A correlation in the three-state Potts model with couplings of both signs on the pyrochlore lattice with two types of bond

The infinite pyrochlore lattice has sites A, B, C and D in each cell (x,y,z). With a bare letter meaning cell 0, the bonds of type 1 are the translates of A–B, A–C, A–D, B–C, B–D and C–D; those of type 2 are the translates of A–B(−1,0,0), A–C(0,−1,0), A–D(0,0,−1), B–C(1,−1,0), B–D(1,0,−1) and C–D(0,1,−1). Each site has one of the colours a, b, c, and δᵢⱼ is 1 for equal colours and 0 otherwise. The Boltzmann weight has a factor (4/3)^δᵢⱼ for each bond of type 1 and (2/3)^δᵢⱼ for each bond of type 2. Bound ⟨δᵢⱼ⟩ on sites A and C(0,−1,0), averaged over the lattice's symmetries, in any periodic Gibbs state.

Bounds are rounded outwards (lower ones down, upper ones up), and the gaps between them come from the printed numbers.

Averaging over lattice symmetries and permuting the colours keeps a state Gibbs. In a Gibbs state any finite set of free sites has Boltzmann probabilities given its boundary (the Dobrushin–Lanford–Ruelle equations), but the boundary's distribution is unknown. So any quantity's average lies between its least and greatest conditional mean, and terms that average to zero by symmetry may be added to it first. The tables give these conditional means, with one boundary state for each distinct row of means, and in each ⟨X⟩ is the wanted average.

Let site 0 = A be free, with the boundary 1 = B, 2 = C, 3 = D, 4 = B(−1,0,0), 5 = C(0,−1,0), 6 = D(0,0,−1). Take X = (δ₀₄ + δ₀₅ + δ₀₆)/3, Y = (δ₄₅ + δ₄₆ + δ₅₆)/3, V = (δ₀₁ + δ₀₂ + δ₀₃)/3 and W = (δ₁₂ + δ₁₃ + δ₂₃)/3. By symmetry ⟨X⟩ = ⟨Y⟩ and ⟨V⟩ = ⟨W⟩.
boundary | odds a:b:c | X | Y | V | W | X − (3/11)(X − Y) − (1/15)(V − W) | X − (1/8)(X − Y) + (1/18)(V − W)
aaaaaa | 512:729:729 | 256/985 | 1 | 256/985 | 1 | 0.511 | 2453/7880
aaaaab | 256:162:243 | 0.340 | 1/3 | 256/661 | 1 | 0.379 | 0.305
aaaabb | 128:36:81 | 40/147 | 1/3 | 128/245 | 1 | 0.321 | 0.253
aaaabc | 64:27:27 | 1/3 | 0 | 32/59 | 1 | 0.273 | 0.266
aaabbb | 64:8:27 | 8/99 | 1 | 64/99 | 1 | 0.355 | 0.176
aaabbc | 32:6:9 | 7/47 | 1/3 | 32/47 | 1 | 0.221 | 0.154
aabaaa | 128:324:243 | 128/695 | 1 | 116/417 | 1/3 | 0.410 | 0.283
aabaab | 64:72:81 | 200/651 | 1/3 | 200/651 | 1/3 | 0.316 | 0.309
aabaac | 32:54:27 | 91/339 | 1/3 | 118/339 | 1/3 | 0.285 | 0.277
aababb | 32:16:27 | 64/225 | 1/3 | 16/45 | 1/3 | 0.296 | 0.292
aababc | 16:12:9 | 1/3 | 0 | 44/111 | 1/3 | 0.238 | 0.295
aabacc | 8:9:3 | 7/30 | 1/3 | 5/12 | 1/3 | 0.255 | 0.250
aabbbb | 144:32:81 | 32/257 | 1 | 320/771 | 1/3 | 0.358 | 0.238
aabbbc | 24:8:9 | 25/123 | 1/3 | 56/123 | 1/3 | 0.231 | 0.226
aabbcc | 4:2:1 | 4/21 | 1/3 | 10/21 | 1/3 | 254/1155 | 0.216
aabccc | 12:9:2 | 2/23 | 1 | 11/23 | 1/3 | 0.326 | 0.209
abcaaa | 8:27:27 | 4/31 | 1 | 1/3 | 0 | 0.344 | 0.256
abcaab | 4:6:9 | 14/57 | 1/3 | 1/3 | 0 | 0.247 | 0.275
abcabc | 1:1:1 | 1/3 | 0 | 1/3 | 0 | 0.220 | 0.310
X − (3/11)(X − Y) − (1/15)(V − W) is least at aabbcc, so ⟨X⟩ ≥ 254/1155. X − (1/8)(X − Y) + (1/18)(V − W) is greatest at aaaaaa, so ⟨X⟩ ≤ 2453/7880.

Using every such identity gives a linear program for the boundary states' probabilities. Each row below adds one set of free sites, which replaces any that it contains. Gaps are relative to |⟨δᵢⱼ⟩ − 1/3|, the distance from random states, which is 0.0658 at the last row's midpoint.
region added | unknowns | ⟨δᵢⱼ⟩ ≥ | ⟨δᵢⱼ⟩ ≤ | gap | time
each single site | 31 | 0.228 | 0.310 | 125% | 0.01 s
B(−1,0,0), A | 314 | 0.256 | 0.279 | 35% | 0.07 s
A, B | 628 | 0.256 | 0.279 | 35% | 0.3 s

In row 2, the range is [0.217, 0.376] from one region and its own symmetries alone, the same with identities between single sites and [0.250, 0.281] with those between pairs. With the weight (4/3)^(δᵢⱼ) changed to w^(δᵢⱼ), row 2 gives [0.265, 0.268] at w = 11/10, [0.262, 0.271] at w = 6/5, [0.232, 0.311] at w = 5/3 and [0.187, 0.448] at w = 5/2.